The scattering length of the potential e^(−r) (1 − e^(−r))² in the s wave, bounded by its Born series

In the continuum in three dimensions, H = −∇² + g v(r) (ħ = 1, mass ½), with v(r) = e^(−r) (1 − e^(−r))². At zero energy and ℓ = 0 the radial function R approaches 1 − a/r. How tightly do N Born terms confine a at g = 3 and g = −1.3, and what changes with v multiplied by e^(−r)?

Bounds are rounded outwards (lower ones down, upper ones up), as is the limit on the eigenvalues x, but coefficients in formulas go to the nearest. Percentages, except shares of μ, come from the printed numbers.

Expand r R = Σ(−g)ⁿfₙ from the free solution f₀ = r. Later orders are bounded and solve −fₙ₊₁″ = v fₙ with fₙ₊₁(0) = 0. Then a = m₀g − m₁g² + m₂g³ − …, with mₙ = fₙ₊₁(∞).

v f₀ = r e^(−r) − 2r e^(−2r) + r e^(−3r)
f₁ = 85/54 − (2 + r)e^(−r) + (1/2 + r/2)e^(−2r) − (2/27 + r/9)e^(−3r)
m₀ = 85/54 ≈ 1.574074
v f₁ = 85e^(−r)/54 − (139/27 + r)e^(−2r) + (164/27 + 5r/2)e^(−3r) − (83/27 + 19r/9)e^(−4r) + (35/54 + 13r/18)e^(−5r) − (2/27 + r/9)e^(−6r)
f₂ = 654557/972000 − 85e^(−r)/54 + (83/54 + r/4)e^(−2r) − (209/243 + 5r/18)e^(−3r) + (223/864 + 19r/144)e^(−4r) − (253/6750 + 13r/450)e^(−5r) + (1/324 + r/324)e^(−6r)
m₁ = 654557/972000 ≈ 0.6734126
m₂ ≈ 0.3068060, m₃ ≈ 0.1407805, m₄ ≈ 0.06466131, m₅ ≈ 0.02970351

These are moments of a positive measure μ on the eigenvalues x of the Birman–Schwinger kernel K = √v (−∇²)⁻¹ √v, and a = ∫ g dμ/(1 + gx). Here Tr K = 11/18 ≈ 0.61111, which exceeds each x, so 0 < x < 1/1.63. For g > −1.63, Jensen's inequality for dμ shows that (85g/54)/(1 + 0.427815g) is below a for repulsion and above it for attraction. For x dμ it gives a ≤ 85g/54 − (654557g²/972000)/(1 + 0.455599g). For (1 − 1.63x)dμ, whose mean is (m₁ − 1.63m₂)/(m₀ − 1.63m₁) ≈ 0.363801, it gives a ≥ 1.17053g/(1 + 0.363801g) + 0.403544g/(1 + 100g/163). With m₀m₂ − m₁² ≈ 0.029451, m₀m₃ − m₁m₂ ≈ 0.014992 and m₁m₃ − m₂² ≈ 0.00067346, the two-point Gauss rule sharpens the first formula to (85g/54 + 0.127869g²)/(1 + 0.509050g + 0.0228671g²). Decimals are shown rounded, while these formulas, the Born sums and the bounds use unrounded ones. The tables use such rules for N moments, fixing nodes at the ends of the range as needed (Radau, Lobatto), and gaps are relative to a as found by direct integration.

At g = 3 the series diverges, its radius being below m₀/m₁ ≈ 2.337:
N | Born sum | lower | upper | gap
1 | 4.722 | 1.66 | 4.73 | 143%
2 | −1.338 | 2.068 | 2.59 | 24%
3 | 6.945 | 2.105 | 2.162 | 2.7%
4 | −4.458 | 2.14897 | 2.1564 | 0.35%
5 | 11.25 | 2.14912 | 2.149378 | 0.012%
6 | −10.40 | 2.14935682 | 2.149371 | 0.00066%
Direct integration (uncertified) gives 2.14935723, so the upper bound has 95% of the slack at N = 4.

At g = −1.3 the sector has no bound state, since 1.3 < 1.63:
N | Born sum | lower | upper | gap
1 | −2.046 | −10.11 | −2.04 | 166%
2 | −3.184 | −7.67 | −4.61 | 63%
3 | −3.858 | −5.48 | −4.837 | 13%
4 | −4.260 | −4.920 | −4.85616 | 1.3%
5 | −4.501 | −4.8579 | −4.8565106 | 0.029%
6 | −4.644 | −4.856553 | −4.856519396 | 0.00069%
Direct integration (uncertified) gives −4.856519483, so the four-term sum misses by 12% and the Gauss rule by 0.0074%.

With v multiplied by e^(−r):
v f₀ = r e^(−2r) − 2r e^(−3r) + r e^(−4r)
f₁ = 115/864 − (1/4 + r/4)e^(−2r) + (4/27 + 2r/9)e^(−3r) − (1/32 + r/16)e^(−4r)
m₀ = 115/864 ≈ 0.1331019
m₁ ≈ 0.008599563, m₂ ≈ 0.0005872941, m₃ ≈ 0.00004035048
Now Tr K = 13/144 ≈ 0.090278, so 0 < x < 1/11. For g > −11, 0.0990221g/(1 + 0.0555573g) + 0.0340798g/(1 + g/11) ≤ a ≤ 115g/864 − 0.00859956g²/(1 + 0.0682935g). At g = 3 that is 0.334957 ≤ a ≤ 0.335071, around the integrated 0.335056945, a gap of 0.034% instead of 2.7%. The Gauss rule (115g/864 + 0.00150744g²)/(1 + 0.0759344g + 0.000493670g²) gives a ≥ 0.335056876. Numerically, the largest x is 1/14.54 instead of 1/2.177, and its share of μ 93% instead of 92%.